Zero-range trimers of two identical ⁵²Cr bosons and one ⁸⁷Sr atom

Two identical ⁵²Cr bosons and one ⁸⁷Sr atom are at rest in the continuum, with orbital angular momentum L = 0. Units are such that ħ²/2m = 1 and 52/87. The ⁵²Cr–⁸⁷Sr and ⁵²Cr–⁵²Cr pairs have zero-range s-wave forces, which act only while the third particle's wave number q is below Λ = 1. The scattering length is a₁ = −20, −100, −1000, ∞, 1000, 200 or 20 for the first, with a₂ = −50. Enclose the trimers' energies E = −B.

Bounds and ranges are rounded outwards (lower ends down, upper ends up), with λ and each entry of Schur's maximum rounded up. Percentage excesses come from the printed bounds.

Counting levels. Below the dimer threshold, the number of levels under −B equals the number of eigenvalues above 1 of the Skorniakov–Ter-Martirosian kernel K(q, q′) on 0 < q < Λ (Birman–Schwinger). With k = ħ²/2m, a pair ij and its spectator l have kinetic energy κp² + νq², where κ = kᵢ + kⱼ and ν = kₗ + kᵢkⱼ/κ, and d(q) is the pair's inverse scattering amplitude. Passing a particle k from a pair κ to a pair κ′ contributes w/(π sin φ) times the Legendre function Q₀(z) = artanh(1/z), where sin φ = k/√(κκ′) and w counts the exchanges:
⁵²Cr–⁸⁷Sr has κ = 139/87 and ν = 191/139, so d₁(q) = √(0.8600q² + (87/139)B) − 1/a₁;
⁵²Cr–⁵²Cr has κ = 2 and ν = 191/174, so d₂(q) = √(0.5489q² + (1/2)B) − 1/a₂;
w = 1 and sin φ ≈ 0.3741 give K₁₁ ≈ 0.8509 Q₀[((139/87)q² + (139/87)q′² + B)/((104/87)qq′)]/√(d₁(q) d₁(q′));
w = √2 and sin φ ≈ 0.5594 give K₁₂ ≈ 0.8047 Q₀[(2q² + (139/87)q′² + B)/(2qq′)]/√(d₁(q) d₂(q′)).
K is symmetric, and its other blocks vanish. These decimals are rounded, and everything is calculated from the unrounded κ, ν and sin φ.

Scale invariance. At B = 1/a = 0 and without the cut-off, each block multiplies q^(is − 1/2) by 2w sinh(φs)/[s sin 2φ cosh(πs/2)], with q measured in units of √κ. At s = 0 these form the matrix [1.1052, 1.8107; 1.8107, 0], whose top eigenvalue is at most λ = 2.446. It falls to 1 at s₀ ∈ [1.01689, 1.01690], so when every a is infinite there is an Efimov tower, with energy ratios tending to exp(2π/s₀) ≈ 482.4. Since Q₀ is positive and falls as B grows, Schur's test rules out levels below −B if d(q) ≥ λq√(ν/κ) for all q < Λ. Take a₁ = 200, where the threshold is at B ≈ 3.994×10⁻⁵. The worst q is Λ, so B ≤ max of κ(λΛ√(ν/κ) + 1/a)² − νΛ², that is of 6.89 and 5.33.

Sharper tests. A trace of K² or K⁴ below 1 also excludes levels. For two-sided bounds, K is interpolated at n Gauss points on each of about 5 panels (more at shallower depths). Analyticity bounds the error in the Hilbert–Schmidt norm by a δ ∝ 3⁻ⁿ, and no eigenvalue moves by more. For the lowest level:
test | B ≥ | B ≤ | its excess over the best lower bound | time
Schur's test | – | 6.89 | 12688% | <0.01 s
tr K² < 1 | – | 0.0937 | 74% | 0.05 s
tr K⁴ < 1 | – | 0.0589 | 9.3% | 0.06 s
n = 7, δ ≈ 0.099 | 0.029 | 0.093 | 73% | 0.08 s
n = 10, δ ≈ 0.0037 | 0.0527 | 0.0551 | 2.3% | 0.1 s
n = 14, δ ≈ 4.5×10⁻⁵ | 0.053867 | 0.053895 | 0.026% | 0.1 s
n = 19, δ ≈ 1.9×10⁻⁷ | 0.05388073 | 0.05388097 | 0.00045% | 0.2 s
At that level K's largest eigenvalues in size are about 1.000, −0.538, 0.200, −0.111 and 0.040; all but the 1 are slack in the traces. The leading eigenvector is 65% ⁵²Cr–⁸⁷Sr and 35% ⁵²Cr–⁵²Cr. As the depth below threshold shrinks, the three highest eigenvalues rise (uncertified; the trace runs over all, unrounded):
depth | first | second | third | tr K²
5 | 0.0579 | 0.00033 | 2.5×10⁻⁶ | 0.004345
0.5 | 0.4346 | 0.0296 | 0.00226 | 0.2453
0.05 | 1.017 | 0.2084 | 0.0423 | 1.392
0.005 | 1.437 | 0.4966 | 0.1591 | 2.994
0.0005 | 1.691 | 0.7825 | 0.3254 | 4.527
5×10⁻⁶ | 1.985 | 1.250 | 0.6498 | 7.178
5×10⁻⁸ | 2.155 | 1.434 | 0.7504 | 8.572

The spectrum, with n = 19 (14 for the last column) and up to five levels. Depths are measured from the threshold.
a₁ | threshold B | depths of the levels | any other is shallower than
−20 | 0 | [0.03457, 0.03458] | 1×10⁻⁹
−100 | 0 | [0.04818, 0.04819] | 1×10⁻⁹
−1000 | 0 | [0.05156, 0.05157]; [3.750×10⁻⁶, 3.751×10⁻⁶] | 1×10⁻⁹
∞ | 0 | [0.05194, 0.05195]; [1.442×10⁻⁵, 1.443×10⁻⁵] | 1×10⁻⁹
1000 | 1.598×10⁻⁶ | [0.05232, 0.05233]; [2.661×10⁻⁵, 2.663×10⁻⁵] | 1×10⁻⁹
200 | 3.994×10⁻⁵ | [0.05384, 0.05385]; [6.874×10⁻⁵, 6.875×10⁻⁵] | 4×10⁻⁹
20 | 0.003994 | [0.06903, 0.06904] | 4×10⁻⁷
At a₁ = −20, −100 and −1000 the trimer is Borromean, as no pair binds.